24 free fermions in a polyomino of 13 squares

· · A B ·
C D E F G
H I J · ·
K L M · ·

A to M are unit squares. Spinless fermions fill the lowest 24 levels λₙ of the continuum −∇² in their union, which has hard walls. Bound each level and the total energy. Do these levels obey Pólya's conjecture?

Bounds are rounded outwards (lower ones down, upper ones up), and the levels' ratios to Pólya's bound are rounded down. Gaps and percentages come from the printed bounds.

With area 13, the Li–Yau bound on the sum is 2π×24²/13 ≥ 278.3. Cutting the region into rectangles, and freeing each side that isn't entirely wall, lowers every level. A rectangle's levels are π² times the sum of (half-waves/length)² along x and y:

piece | size | hard on | levels/π²
AB | 2×1 | left, right, top | (1/2)² + (1/2)² = 1/2; 1 + (1/2)² = 5/4; (1/2)² + (3/2)² = 5/2; (3/2)² + (1/2)² = 5/2; too high: 1 + (3/2)² = 13/4
CDEHIJKLM | 3×3 | left, bottom | (1/6)² + (1/6)² = 1/18; (1/6)² + (1/2)² = 5/18; (1/2)² + (1/6)² = 5/18; (1/2)² + (1/2)² = 1/2; (1/6)² + (5/6)² = 13/18; (5/6)² + (1/6)² = 13/18; (1/2)² + (5/6)² = 17/18; (5/6)² + (1/2)² = 17/18; (1/6)² + (7/6)² = 25/18; (5/6)² + (5/6)² = 25/18; (7/6)² + (1/6)² = 25/18; (1/2)² + (7/6)² = 29/18; (7/6)² + (1/2)² = 29/18; (5/6)² + (7/6)² = 37/18; (7/6)² + (5/6)² = 37/18; (1/6)² + (3/2)² = 41/18; (3/2)² + (1/6)² = 41/18; (1/2)² + (3/2)² = 5/2; (3/2)² + (1/2)² = 5/2; too high: (7/6)² + (7/6)² = 49/18
FG | 2×1 | right, bottom | (1/4)² + (1/2)² = 5/16; (3/4)² + (1/2)² = 13/16; (5/4)² + (1/2)² = 29/16; (1/4)² + (3/2)² = 37/16; too high: (3/4)² + (3/2)² = 45/16

Hard partitions raise every level:

piece | size | levels/π²
AB, FG | 2×1 | (1/2)² + 1 = 5/4; 1 + 1 = 2; (3/2)² + 1 = 13/4; too high: (1/2)² + 2² = 17/4
CDEHIJKLM | 3×3 | (1/3)² + (1/3)² = 2/9; (1/3)² + (2/3)² = 5/9; (2/3)² + (1/3)² = 5/9; (2/3)² + (2/3)² = 8/9; (1/3)² + 1 = 10/9; 1 + (1/3)² = 10/9; (2/3)² + 1 = 13/9; 1 + (2/3)² = 13/9; (1/3)² + (4/3)² = 17/9; (4/3)² + (1/3)² = 17/9; 1 + 1 = 2; (2/3)² + (4/3)² = 20/9; (4/3)² + (2/3)² = 20/9; 1 + (4/3)² = 25/9; (4/3)² + 1 = 25/9; (1/3)² + (5/3)² = 26/9; (5/3)² + (1/3)² = 26/9; (2/3)² + (5/3)² = 29/9; (5/3)² + (2/3)² = 29/9; too high: (4/3)² + (4/3)² = 32/9

Crouzeix–Raviart levels μₙ on triangles of diameter at most h give 1/λₙ ≤ 1/μₙ + (0.1893h)² (Liu). This proves λ₂₇ ≥ 32.6, which lets the Lehmann–Goerisch method turn 26 piecewise polynomial Ritz functions into lower bounds. Level by level, there are four lower bounds and two upper ones:

n | ≥ cut | ≥ enclosing 5×4 box | ≥ Liu | ≥ Lehmann | ≤ Ritz | ≤ partitioned
1 | 0.54 | 1.01 | 2.10 | 2.10813 | 2.10814 | 2.20
2 | 2.74 | 2.19 | 3.99 | 4.02276 | 4.02278 | 5.49
3 | 2.74 | 2.86 | 5.46 | 5.47687 | 5.47688 | 5.49
4 | 3.08 | 4.04 | 5.77 | 5.79415 | 5.79416 | 8.78
5 | 4.93 | 4.16 | 8.47 | 8.51892 | 8.51894 | 10.97
6 | 4.93 | 5.94 | 10.08 | 10.16066 | 10.16069 | 10.97
7 | 7.12 | 6.02 | 10.58 | 10.64284 | 10.64286 | 12.34
8 | 7.12 | 6.93 | 10.94 | 11.00686 | 11.00687 | 12.34
9 | 8.01 | 7.13 | 12.56 | 12.63524 | 12.63525 | 14.26
10 | 9.32 | 8.78 | 13.97 | 14.06439 | 14.06441 | 14.26
11 | 9.32 | 9.10 | 14.83 | 14.93042 | 14.93044 | 18.65
12 | 12.33 | 10.26 | 15.88 | 15.98826 | 15.98828 | 18.65
13 | 13.70 | 10.48 | 18.13 | 18.31370 | 18.31375 | 19.74
14 | 13.70 | 11.44 | 18.59 | 18.74975 | 18.74977 | 19.74
15 | 13.70 | 11.86 | 19.60 | 19.73920 | 19.73921 | 19.74
16 | 15.90 | 12.33 | 20.67 | 20.89078 | 20.89089 | 21.94
17 | 15.90 | 13.42 | 20.96 | 21.14099 | 21.14104 | 21.94
18 | 17.88 | 14.82 | 22.65 | 22.88335 | 22.88344 | 27.42
19 | 20.28 | 15.42 | 23.88 | 24.16685 | 24.16704 | 27.42
20 | 20.28 | 15.81 | 26.54 | 26.82071 | 26.82119 | 28.52
21 | 22.48 | 16.18 | 27.24 | 27.51867 | 27.51949 | 28.52
22 | 22.48 | 16.67 | 27.77 | 28.13968 | 28.14020 | 31.81
23 | 22.82 | 17.00 | 28.08 | 28.46596 | 28.46652 | 31.81
24 | 24.67 | 18.97 | 28.81 | 29.15332 | 29.15427 | 32.08

Below, bracketing sums the cut and partitioned columns, and the finer Liu row and the last row sum theirs. The other rows are separate runs. Rows with a polynomial degree use Lehmann–Goerisch and Ritz, on meshes that are plain or graded towards the re-entrant corners. Liu's totals are compared with the last upper bound.

method | size | total ≥ | total ≤ | gap/upper | time
bracketing | 3 and 3 pieces | 295 | 446 | 34% | –
Liu, h = 0.35 | 588 edges | 352.2 | – | 12% | 60 ms
Liu, h = 0.088 | 9840 edges | 397.5 | – | 0.96% | 1.4 s
degree 2 | 173 functions | no bound, as Ritz value 26 is 33.78 | 418.6 | – | 10 ms
degree 3 | 415 functions | 395.1 | 402.4 | 1.8% | 40 ms
degree 3, graded | 721 functions | 398.1 | 402.0 | 0.97% | 60 ms
degree 5, graded | 2951 functions | 401.3324 | 401.3366 | 0.0010% | 0.2 s

Pólya's λₙ ≥ 4πn/13 holds for all 24: in order, the levels are at least 2.18, 2.08, 1.88, 1.49, 1.76, 1.75, 1.57, 1.42, 1.45, 1.45, 1.40, 1.37, 1.45, 1.38, 1.36, 1.35, 1.28, 1.31, 1.31, 1.38, 1.35, 1.32, 1.28, 1.25 times as high. Summed, it would give 289.9, or 72% of the last upper bound.